Two electrons in a plane and a fixed charge of −0.5 in a trap: a lower bound from the local energy, built term by term

Electrons 1 and 2 move in the xy plane around a fixed centre of charge −0.5. Their distances from it are a and b, and from each other u, and ∇ acts on the coordinates of both. A harmonic trap of frequency 0.1 pulls both towards the centre. E is the ground-state energy. In atomic units
  H = −∇²/2 + V, with V = 1/(2a) + 1/(2b) + 1/u + a²/200 + b²/200.
A large variational calculation gives E ≈ 0.725821 (computed). The task is to prove a lower bound without a basis set.

Use Hylleraas's coordinates s = a + b, t = a − b and u. Let p = ab, and let c = (a² + b² − u²)/(2ab) be the cosine of the angle at the centre. So V = 1/u + s/(2p) + s²/400 + t²/400, and the configurations are |t| ≤ u ≤ s. The lowest state is unique and has no nodes, so it is a function of s, t and u that is even in t. With Δ = ∇²,
  |∇s|² = 2, |∇t|² = 2, |∇u|² = 2, ∇s·∇t = 0, ∇s·∇u = s(1 − c)/u, ∇t·∇u = t(1 + c)/u, Δs = s/p, Δt = −t/p, Δu = 2/u.

The local energy of φ = exp(−S) is
  W = Hφ/φ = V + ΔS/2 − |∇S|²/2.
For any state ψ of this form, integration by parts gives ⟨ψ|H − W|ψ⟩ = ∫|∇ψ − ψ∇φ/φ|²/2 ≥ 0, so E ≥ inf W (Barta's inequality). Here S must be finite inside the region. It may have cusps, but no kink across a surface, which would add a delta function to W. W is concave in the coefficients of S, so optimizing them is a convex problem with one constraint for each configuration, and only a few constraints are active. Adding a multiple of f to S changes W at the rate Δf/2 − ∇S·∇f. It can raise the best bound by at most its coefficient times the sum of these rates, weighted by the active constraints' Lagrange multipliers. Limits are for ε → 0⁺. Where W diverges, the constraint is that its leading coefficient is not negative, and the rates are those of that coefficient. The rates use the printed coefficients. Multipliers and optimized values are only computed. The multipliers add up to 1, apart from those where W diverges, and negligible ones are left out. “Proved” means that W ≥ the bound, with its denominators cleared, was verified rigorously for all configurations by Bernstein subdivision. Proved bounds are rounded down, and the gaps and their percentages come from the bounds and E as printed.

Start with S = αs + βu + γ(a² + b²), for which
  W = (β + 1)/u + 4γ − β² + (α + 1)s/(2p) + s²/400 + t²/400 − (α + γa + γb)² − (γa − γb)² − βs(1 − c)(α + γa + γb)/u − βt(1 + c)(γa − γb)/u.
With γ = 0.05, β = −0.2 and α = −0.15, E ≥ 0.667 is proved, which leaves a gap of 0.059 to the computed E.
At the optimum, the active constraints are:
  (1) s = 8.85, t = 0, u = 7.94 (128° apart as seen from the centre): multiplier 1
  (2) s = 1/ε, t = 0, u = 1/ε (both far away, in line on opposite sides of the centre): ε²W → 1/400 − γ², multiplier 20
Constraint (1) lies on t = 0, where
  W = −β²(s² − u²)/s² + 2(α + 1)/s + (β + 1)/u + 4γ + s²/400 − (α + βu/s + γs)².

Each new term comes from a scan of simple ones, with constants sized from the variational wave function. Every candidate in turn is added, with all the coefficients roughly optimized, and one is picked by how much of the gap it closes, with a penalty for a long Δf. The other candidates shown are sampled afterwards, favouring those that gain, but leaving out any that beat it or nearly tie. Pairs of the candidates shown are tried too, though some may be skipped. A pair is kept only if it looks clearly better than those tried that include the term picked and have no tiny coefficient. The search also tries dropping a term that it added earlier, or changing any constant in it. These tries are reported only when they are adopted.

Round 1. About 100 candidates are tried for a term δf, including these:
  f = ln(300 + s² + t²), Δf = 8(600 + s² + t²)/(300 + s² + t²)².
  f = ln(5 + s + u), Δf = 2/(u(5 + s + u)) + s/(p(5 + s + u)) − 4/(5 + s + u)² − 2s(1 − c)/(u(5 + s + u)²).
  f = a²/(5 + a) + b²/(5 + b), Δf = 4/(5 + a) − 5a/(5 + a)² + 2a²/(5 + a)³ + 4/(5 + b) − 5b/(5 + b)² + 2b²/(5 + b)³.
  f = t²/(300 + u²), Δf = 4/(300 + u²) − 2t²/(p(300 + u²)) − 8t²(2 + c)/(300 + u²)² + 16t²u²/(300 + u²)³.
  f = t⁴/(30 + s)⁴, Δf = 24t²/(30 + s)⁴ − 4t⁴/(p(30 + s)⁴) − 4st⁴/(p(30 + s)⁵) + 40t⁴/(30 + s)⁶.
  f = t⁴/(3 + s)⁴, Δf = 24t²/(3 + s)⁴ − 4t⁴/(p(3 + s)⁴) − 4st⁴/(p(3 + s)⁵) + 40t⁴/(3 + s)⁶.
With all the coefficients optimized again:
  f | rates at (1), (2) | weighted sum | best δ | bound
  ln(300 + s² + t²) | 0.0084, 0 | 0.0084 | 3.7 | 0.697
  ln(5 + s + u) | −0.0079, 0 | −0.0079 | −3.5 | 0.696
  a²/(5 + a) + b²/(5 + b) | 0.060, 0 | 0.06 | 0.80 | 0.703
  t²/(300 + u²) | 0.0055, 0 | 0.0055 | 3.6 | 0.687
  t⁴/(30 + s)⁴ | 0, 0 | 0 | no gain (meaning under about 1% of what is left to gain)
  t⁴/(3 + s)⁴ | 0, 0 | 0 | no gain
Keep a²/(5 + a) + b²/(5 + b), so that S = αs + βu + γ(a² + b²) + δ(a²/(5 + a) + b²/(5 + b)).
With δ = 0.8, γ = 0.0456, β = −0.15 and α = −0.75, E ≥ 0.701 is proved, which leaves a gap of 0.025.
At the optimum, the active constraints are:
  (1) s = 8.74, t = 0.58, u = 8.74 (in line on opposite sides of the centre): multiplier 0.47
  (2) s = 8.1, t = 3.9, u = 8.1 (in line on opposite sides of the centre): multiplier 0.33
  (3) s = 14.3, t = 0, u = 8.2 (70° apart as seen from the centre): multiplier 0.2

Round 2. About 100 candidates are tried for a term ηf, including these:
  f = t⁴/(3 + s)⁴.
  f = u², Δf = 8.
  f = u/(3 + s), Δf = 2/(u(3 + s)) − 2s(1 − c)/(u(3 + s)²) − su/(p(3 + s)²) + 4u/(3 + s)³.
  f = ln(3 + s − u), Δf = −2/(u(3 + s − u)) + s/(p(3 + s − u)) − 4/(3 + s − u)² + 2s(1 − c)/(u(3 + s − u)²).
  f = u²/(10 + s)³, Δf = 8/(10 + s)³ − 12s(1 − c)/(10 + s)⁴ − 3su²/(p(10 + s)⁴) + 24u²/(10 + s)⁵.
  f = u²/(30 + s), Δf = 8/(30 + s) − 4s(1 − c)/(30 + s)² − su²/(p(30 + s)²) + 4u²/(30 + s)³.
  f = u/(30 + s), Δf = 2/(u(30 + s)) − 2s(1 − c)/(u(30 + s)²) − su/(p(30 + s)²) + 4u/(30 + s)³.
With all the coefficients optimized again:
  f | rates at (1), (2), (3) | weighted sum | best η | bound
  t⁴/(3 + s)⁴ | 0.00021, 0.0010, 0 | 0.00043 | no gain
  u² | 1.5, 4.4, −1.7 | 1.8 | 0.0051 | 0.7090
  u/(3 + s) | −0.012, −0.014, 0.0087 | −0.0085 | −2.0 | 0.7143
  ln(3 + s − u) | 0.038, 0.066, −0.076 | 0.024 | 0.24 | 0.7060
  u²/(10 + s)³ | −0.00038, −0.00039, 0.00029 | −0.00025 | −46 | 0.7089
  u²/(30 + s) | 0.015, 0.079, −0.019 | 0.029 | 0.31 | 0.7106
  u/(30 + s) | −0.0022, 0.00084, −0.0021 | −0.0012 | −8.3 | 0.7079
Keep u/(3 + s), so that S = αs + βu + γ(a² + b²) + δ(a²/(5 + a) + b²/(5 + b)) + ηu/(3 + s).
With η = −2, δ = 0.7, γ = 0.05, β = −0.03 and α = −0.81, E ≥ 0.7139 is proved, which leaves a gap of 0.012.
At the optimum, the active constraints are:
  (1) s = 10.14, t = 0.02, u = 8.65 (117° apart as seen from the centre): multiplier 0.76
  (2) s = 9.6, t = 5.2, u = 9.6 (in line on opposite sides of the centre): multiplier 0.2
  (3) s = 2.6, t = 0, u = 2.6 (in line on opposite sides of the centre): multiplier 0.04
  (4) s = 1/ε, t = 0, u = 1/ε (both far away, in line on opposite sides of the centre): ε²W → 1/400 − γ², multiplier 4.6
Constraint (3) lies on s = u, t = 0, where
  W = (2α + β + 3)/u + 4γ + u²/400 + η/(u(3 + u)) − 4η/(3 + u)² + 2ηu/(3 + u)³ + 4δ/(5 + 0.5u) − 5δu/(2(5 + 0.5u)²) + δu²/(2(5 + 0.5u)³) − (α + β + γu + η/(3 + u) − ηu/(3 + u)² + δu/(5 + 0.5u) − 0.25δu²/(5 + 0.5u)²)².

Round 3. About 90 candidates are tried for a term ζf, including these:
  f = u².
  f = st²/(30 + s² + t²), Δf = 4s/(30 + s² + t²) − st²/(p(30 + s² + t²)) − 32st²/(30 + s² + t²)² − 2s³t²/(p(30 + s² + t²)²) + 2st⁴/(p(30 + s² + t²)²) + 16s³t²/(30 + s² + t²)³ + 16st⁴/(30 + s² + t²)³.
  f = t², Δf = 4 − 2t²/p.
  f = u²/(10 + s), Δf = 8/(10 + s) − 4s(1 − c)/(10 + s)² − su²/(p(10 + s)²) + 4u²/(10 + s)³.
  f = t⁴/(30 + s)³, Δf = 24t²/(30 + s)³ − 4t⁴/(p(30 + s)³) − 3st⁴/(p(30 + s)⁴) + 24t⁴/(30 + s)⁵.
  f = u²/(100 + s²), Δf = 8/(100 + s²) − 8s²(1 − c)/(100 + s²)² − 4u²/(100 + s²)² − 2s²u²/(p(100 + s²)²) + 16s²u²/(100 + s²)³.
  f = u²/(s + u), Δf = 2(4s³ − s²u − 2su² − 3t²u)/((s + u)²(s² − t²)).
With all the coefficients optimized again:
  f | rates at (1), (2), (3), (4) | weighted sum | best ζ | bound
  u² | 0.72, 1.1, 11, −0.2 | 0.29 | no gain
  st²/(30 + s² + t²) | 0.15, −0.48, 0.14, 0 | 0.024 | no gain
  t² | 2.0, −7.4, 2, 0 | 0.12 | no gain
  u²/(10 + s) | 0.0075, −0.055, 0.70, 0 | 0.023 | 0.13 | 0.7168
  t⁴/(30 + s)³ | 0.000000074, −0.0030, 0, 0 | −0.00060 | −0.61 | 0.7144
  u²/(100 + s²) | −0.0020, −0.017, 0.088, 0 | −0.0014 | −0.14 | 0.7144
  u²/(s + u) | −0.014, −0.072, 0.74, 0 | 0.0046 | 0.33 | 0.7156
Keep u²/(10 + s), so that S = αs + βu + γ(a² + b²) + δ(a²/(5 + a) + b²/(5 + b)) + ηu/(3 + s) + ζu²/(10 + s).
With ζ = 0.13, η = −1.5, δ = 0.68, γ = 0.05, β = −0.199 and α = −0.73, E ≥ 0.7164 is proved, which leaves a gap of 0.0094.
At the optimum, the active constraints are:
  (1) s = 10.42, t = 0, u = 7.87 (98° apart as seen from the centre): multiplier 0.384
  (2) s = 10.13, t = 3.87, u = 10.13 (in line on opposite sides of the centre): multiplier 0.27
  (3) s = 11, t = 0, u = 11 (in line on opposite sides of the centre): multiplier 0.23
  (4) s = 3.9, t = 0, u = 3.9 (in line on opposite sides of the centre): multiplier 0.11
  (5) s = 16, t = 0, u = 7 (52° apart as seen from the centre): multiplier 0.006
  (6) s = 1/ε, t = 0, u = 1/ε (both far away, in line on opposite sides of the centre): ε²W → 1/400 − γ², multiplier 2.8

Round 4. About 90 candidates are tried for a term κf, including these:
  f = t⁴/s², Δf = 24t²/s² + 12t⁴/s⁴ − 6t⁴/(s²p).
  f = t²/u, Δf = −2t²(1 + 2c)/u³ + 4/u − 2t²/(up).
  f = t²/(5 + t²), Δf = 4/(5 + t²) − 2t²/(p(5 + t²)) − 20t²/(5 + t²)² + 2t⁴/(p(5 + t²)²) + 16t⁴/(5 + t²)³.
  f = t²/(3 + u)², Δf = 4/(3 + u)² − 2t²/(p(3 + u)²) − 4t²(3 + 2c)/(u(3 + u)³) + 12t²/(3 + u)⁴.
  f = t²/(30 + u)², Δf = 4/(30 + u)² − 2t²/(p(30 + u)²) − 4t²(3 + 2c)/(u(30 + u)³) + 12t²/(30 + u)⁴.
With all the coefficients optimized again:
  f | rates at (1), (2), (3), (4), (5), (6) | weighted sum | best κ | bound
  t⁴/s² | 0, 0.51, 0, 0, 0, 0 | 0.14 | no gain
  t²/u | 0.25, −0.22, 0.18, 0.51, 0.29, 0 | 0.14 | 0.0049 | 0.7170
  t²/(5 + t²) | 0.4, −0.11, 0.4, 0.4, 0.4, 0 | 0.26 | 0.0024 | 0.7170
  t²/(3 + u)² | 0.017, −0.011, 0.010, 0.042, 0.02, 0 | 0.011 | 0.16 | 0.7173
  t²/(30 + u)² | 0.0014, −0.0016, 0.0012, 0.0017, 0.0015, 0 | 0.00058 | no gain
Keep t²/(3 + u)², so that S = αs + βu + γ(a² + b²) + δ(a²/(5 + a) + b²/(5 + b)) + ηu/(3 + s) + ζu²/(10 + s) + κt²/(3 + u)².
With κ = 0.2, ζ = 0.16, η = −1.8, δ = 0.66, γ = 0.049, β = −0.213 and α = −0.709, E ≥ 0.7171 is proved, which leaves a gap of 0.0087.
At the optimum, the active constraints are:
  (1) s = 9.94, t = 4.83, u = 9.94 (in line on opposite sides of the centre): multiplier 0.42
  (2) s = 9.23, t = 0, u = 6.68 (93° apart as seen from the centre): multiplier 0.39
  (3) s = 11.71, t = 0.21, u = 11.71 (in line on opposite sides of the centre): multiplier 0.17
  (4) s = 3.3, t = 0, u = 3 (131° apart as seen from the centre): multiplier 0.02

Round 5. Try other constants in the term u/(3 + s), written as u/(k + s):
  k = 0.5: 0.7094
  k = 1: 0.7134
  k = 10: 0.7192
  k = 20: 0.7181
Keep k = 10, so that S = αs + βu + γ(a² + b²) + δ(a²/(5 + a) + b²/(5 + b)) + ηu/(10 + s) + ζu²/(10 + s) + κt²/(3 + u)².
With κ = 0.6, ζ = 0.14, η = −4.2, δ = 0.5, γ = 0.049, β = −0.13 and α = −0.587, E ≥ 0.7189 is proved, which leaves a gap of 0.0069.
At the optimum, the active constraints are:
  (1) s = 9.04, t = 1.53, u = 6.87 (97° apart as seen from the centre): multiplier 0.45
  (2) s = 7.9, t = 3.45, u = 7.9 (in line on opposite sides of the centre): multiplier 0.34
  (3) s = 14.6, t = 0, u = 14.6 (in line on opposite sides of the centre): multiplier 0.21

Round 6. About 80 candidates are tried for a term νf, including these:
  f = t²/(10 + u)², Δf = 4/(10 + u)² − 2t²/(p(10 + u)²) − 4t²(3 + 2c)/(u(10 + u)³) + 12t²/(10 + u)⁴.
  f = t²u/s, Δf = 2t²(2 + 3c)/(su) + 4u/s + 4t²u/s³ − 3t²u/(sp).
  f = t²u/(3 + s)², Δf = 2t²(3 + 2c)/(u(3 + s)²) + 4u/(3 + s)² − 2t²u/(p(3 + s)²) + 4st²(c − 1)/(u(3 + s)³) − 2st²u/(p(3 + s)³) + 12t²u/(3 + s)⁴.
  f = u³/(10 + s)², Δf = 18u/(10 + s)² − 12su(1 − c)/(10 + s)³ − 2su³/(p(10 + s)³) + 12u³/(10 + s)⁴.
  f = ln(3 + u), Δf = 2/(u(3 + u)) − 2/(3 + u)².
  f = ln(3 + s), Δf = s/(p(3 + s)) − 2/(3 + s)².
  f = ln(300 + s²), Δf = 4/(300 + s²) + 2s²/(p(300 + s²)) − 8s²/(300 + s²)².
With all the coefficients optimized again:
  f | rates at (1), (2), (3) | weighted sum | best ν | bound
  t²/(10 + u)² | 0.00435, −0.00852, 0.00330 | −0.00025 | −0.78 | 0.7192
  t²u/s | 1.1, −2.9, 2 | −0.071 | no gain
  t²u/(3 + s)² | 0.070, −0.21, 0.094 | −0.020 | −0.013 | 0.7193
  u³/(10 + s)² | 0.147, 0.108, −0.553 | −0.013 | −0.22 | 0.7206
  ln(3 + u) | 0.012, 0.012, −0.052 | −0.0014 | −2.8 | 0.7215
  ln(3 + s) | −0.00276, 0.0295, −0.0481 | −0.0013 | −0.44 | 0.7194
  ln(300 + s²) | 0.00536, 0.0216, −0.0443 | 0.00045 | 0.74 | 0.7194
Keep ln(3 + u), so that S = αs + βu + γ(a² + b²) + δ(a²/(5 + a) + b²/(5 + b)) + ηu/(10 + s) + ζu²/(10 + s) + κt²/(3 + u)² + ν ln(3 + u).
With ν = −2.8, κ = 0.84, ζ = −0.03, η = −0.7, δ = 0.36, γ = 0.049, β = 0.072 and α = −0.431, E ≥ 0.7213 is proved, which leaves a gap of 0.0045.

In all, S = −0.431s + 0.072u + 0.049(a² + b²) + 0.36(a²/(5 + a) + b²/(5 + b)) − 0.7u/(10 + s) − 0.03u²/(10 + s) + 0.84t²/(3 + u)² − 2.8 ln(3 + u)
gives E ≥ 0.7213. The gap is 7.7% of the first one. Optimized, all the terms give 0.7215, and leaving out one that was added earlier would give:
  without a²/(5 + a) + b²/(5 + b): 0.7141
  without u/(10 + s): 0.7202
  without u²/(10 + s): 0.7214
  without t²/(3 + u)²: 0.7141